Band bottom of a hexagonal array of quantum dots with plane group p31m

A particle in the infinite continuum has H = −∇²/(4π²) + V. The cell is spanned by two unit vectors 120° apart. With centres in fractional coordinates, V = −8 in discs of radius 0.19 centred at (0, 0.4), (0.4, 0) and (0.6, 0.6); and V = 0 elsewhere. Bound its least energy E₀.

Bounds are rounded outwards (lower ones down, upper ones up), and each term in a sum's upper bound is rounded up. Percentage widths come from the printed numbers.

The discs fill f = 3×π×0.19²/(√3/2) ≈ 0.3929 of the cell. So ⟨V⟩ ≈ −3.143, its variance is σ² ≈ 15.27, and −8 ≤ E₀ ≤ −3.14. Wave vectors are listed in the reciprocal basis, so exp(2πi G·r) is periodic for integers G = (h, j), and |G|² = (4/3)[h² + hj + j²]. The ground state is periodic, and every wave but the constant has kinetic energy t = |G|² ≥ 4/3. Temple's bound fails, since 4/3 − 8 doesn't exceed ⟨V⟩. Capping all those t at 4/3 lowers H to 4/3 + V minus 4/3 times the projector on the constant. So E is a lower bound if 4/3 + V − E is positive, with harmonic mean at least 4/3. At E = −7.25 that mean is 1/(0.3929/(4/3 − 0.75) + 0.6071/(4/3 + 7.25)) ≈ 1.344.

The Fourier coefficients are V(G) = V f F S, where F = 2J₁(x)/x at x = 2π|G| × radius, and S is the mean of exp(−2πi G·r) over the centres. Let w sum |V(G)|² over a set of equivalent G, so that by Parseval the w total σ². Off the constant, H ≥ t − 8, so by the Schur complement any E below −20/3 with Σ w/(t − 8 − E) ≤ ⟨V⟩ − E is a lower bound. Try E = −7.58, with F and w calculated from unrounded values:

G | count | t | x | F | S | w | w/(t − 0.42) ≤
(1, 0) | 6 | 4/3 | 1.38 | 0.781 | −0.206 | 1.5325 | 1.678
(1, 1) | 6 | 4 | 2.39 | 0.438 | −0.436 − 0.709i | 7.8763 | 2.201
(2, 0) | 6 | 16/3 | 2.76 | 0.307 | 0.539 | 1.629 | 0.332
(2, 1) | 12 | 28/3 | 3.65 | 0.042 | −0.064 + 0.438i | 0.0401 | 0.005
(3, 0) | 6 | 12 | 4.14 | −0.056 | 0.539 | 0.0543 | 0.005
(2, 2) | 6 | 16 | 4.78 | −0.123 | −0.064 + 0.438i | 0.176 | 0.012
(3, 1) | 12 | 52/3 | 4.97 | −0.130 | −0.436 − 0.709i | 1.397 | 0.083
(4, 0) | 6 | 64/3 | 5.51 | −0.124 | −0.206 | 0.0384 | 0.002

The remaining 2.53, or 17% of σ², has t ≥ 76/3 and adds at most 0.102. The total, 4.420, is under ⟨V⟩ − E ≥ 4.437, so E₀ ≥ −7.58, which is worse than −7.25.

In real space, cut out a disc of radius 0.264 around each dot, with a free (Neumann) wall, which can only lower the energy. These don't overlap, and H ≥ 0 between them. At E = −5.89 the radial solution J₀(qr) has q ≈ 9.127, no node, and u′/u ≈ −13.98 at r = 0.19. The outer solution, with decay rate 15.25 and no slope at the wall, has the lower value −14.05 there. Joined, they make a positive u with Hu ≥ Eu, so E₀ ≥ −5.89, which is better than −7.25.

Now keep all waves below t = Λ, and write [g] for a function's matrix in them. Schur's bound subtracts ([V²] − [V]²)/(Λ − 8 − E) from [V]. Capping the kinetic energy at Λ replaces [V] by [1/(Λ + V − E)]⁻¹ − Λ + E, since a positive g is at least [1/g]⁻¹. Either way, E is a lower bound if t plus that matrix has no eigenvalue below E.

waves | Λ | Ritz (upper) | Schur | capped | width/(⟨V⟩ − E₀) | time
1 | 4/3 | −3.14 | −9.20 | −7.25 | 157% | 5 ms
7 | 4 | −4.38 | −7.81 | −6.23 | 71% | 6 ms
19 | 28/3 | −5.63 | −6.12 | −5.92 | 11% | 6 ms
73 | 28 | −5.748 | −5.809 | −5.798 | 1.9% | 20 ms
199 | 76 | −5.759 | −5.773 | −5.772 | 0.50% | 0.2 s
595 | 676/3 | −5.7625 | −5.7652 | −5.7651 | 0.099% | 2.4 s

So −5.7651 ≤ E₀ ≤ −5.7625. From 73 waves on, the width falls about as Λ^−1.4. The Ritz state has kinetic energy 1.4, and 90% of its weight in the discs, which fill 39%.

Second-order perturbation theory has Σw/t ≈ 1.149 + 1.969 + 0.305 + 0.004 + 0.005 + 0.011 + 0.081 + 0.002, plus at most 0.100. Its energy, in [−6.77, −6.66], is provably too low.

At other strengths:

V scaled by | ⟨V⟩ | capped, one wave | E₀ from 199 waves
−1 | 3.14 | 0.47 | [1.135, 1.142]
0.25 | −0.79 | −1.41 | [−1.008, −1.005]
1 | −3.14 | −7.25 | [−5.772, −5.759]
4 | −12.57 | −31.21 | [−28.978, −28.920]